A Delsarte–Yudin test of the axes through an eigenspace embedding of the triangular graph T(16) as a ground state of 1/r⁴ on ℝP¹⁰³

N = 120 undirected axes in ℝ¹⁰⁴ act as classical particles. Two at an angle θ have the distance r = sin θ. The energy E sums 1/r⁴ over all 7140 pairs, and E₀ is its minimum. The candidate is the axes through the vertices of the triangular graph T(16), which is distance-regular with intersection array {28, 13; 1, 4}, projected on the eigenspace −2 of its adjacency matrix and normalized.

Bounds are rounded outwards (lower ones down, upper ones up). Unlike other decimals, differences from a bound (also as percentages) use its printed value.

A vertex has 28, 91 others at graph distances 1, 2. The eigenvalue equation for the inner products t_i at distance i reads 28t₁ = −2, 1 + 14t₁ + 13t₂ = −2t₁, so they are −1/14, 1/91. Their squares sum to 15/13 over all vertices, which confirms the dimension 120/(15/13) = 104. For axes these inner products are squared.

With t = cos²θ, a pair has f(t) = 1/(1 − t)². The zonal polynomials of ℝP¹⁰³ are P₁ = (104t − 1)/103, P₂ = (3816t² − 212t + 1)/3605, P₃ = (88704t³ − 11880t² + 324t − 1)/77147, … Decimals are calculated from unrounded values, and then rounded.
t | partners n | f | P₁ | P₂ | P₃
1/8281 | 91 | 1.00024156 | −629/65611 | 0.00027031 | −1.2457×10⁻⁵
1/196 | 28 | 38416/38025 | −23/5047 | 17/3462242 | 4.6093×10⁻⁶
So E/N = ½ Σ n f = 59.6549489. The candidate's structure factors S_k = 1 + Σ n P_k are S₁ = 0, S₂ = 1.0247, S₃ = 0.99900, so it's a 1-design. Any configuration's S_k are sums of squares, and for h = Σ c_k P_k,
2E/N = 120c₀ − h(1) + Σ n (f − h) + Σ_(k≥1) c_k S_k.
A bound needs h ≤ f and c₁, c₂, … ≥ 0.

Interpolating f at its own 1/8281, 1/8281, 1/196, 1/196 gives Newton coefficients 1.00024156, 2.00072473, 3.02151161, 4.05271548, and h = 1.02009819 + 2.16102901 P₁ + 3.34674566 P₂ + 3.52469833 P₃. It proves E₀/N ≥ 56.179, and misses the candidate by (c₂S₂ + c₃S₃)/2 ≈ 3.48.

With S₁ = 0 the 119 partners have the mean t = 2/1547, so Jensen's inequality suggests a tangent nearby. At t = 1/774, f = 599076/597529 and f′ = 2.00777201, so the tangent is h = 1.01930048 + 1.98846651 P₁. The slack f − h = (599076/461889917)(t − 1/774)²(2321 − 1548t)/(1 − t)² is nonnegative on [0, 1). Hence E₀/N ≥ (120c₀ − h(1))/2 ≈ (120 × 1.01930048 − 3.00776699)/2, and
59.654145 ≤ E₀/N ≤ 59.654949.

These bounds differ by 0.000804, which is 0.077% of the 1.04 saved over random positions. Of the slack, 23.4% comes from t = 1/8281 and 76.6% from t = 1/196.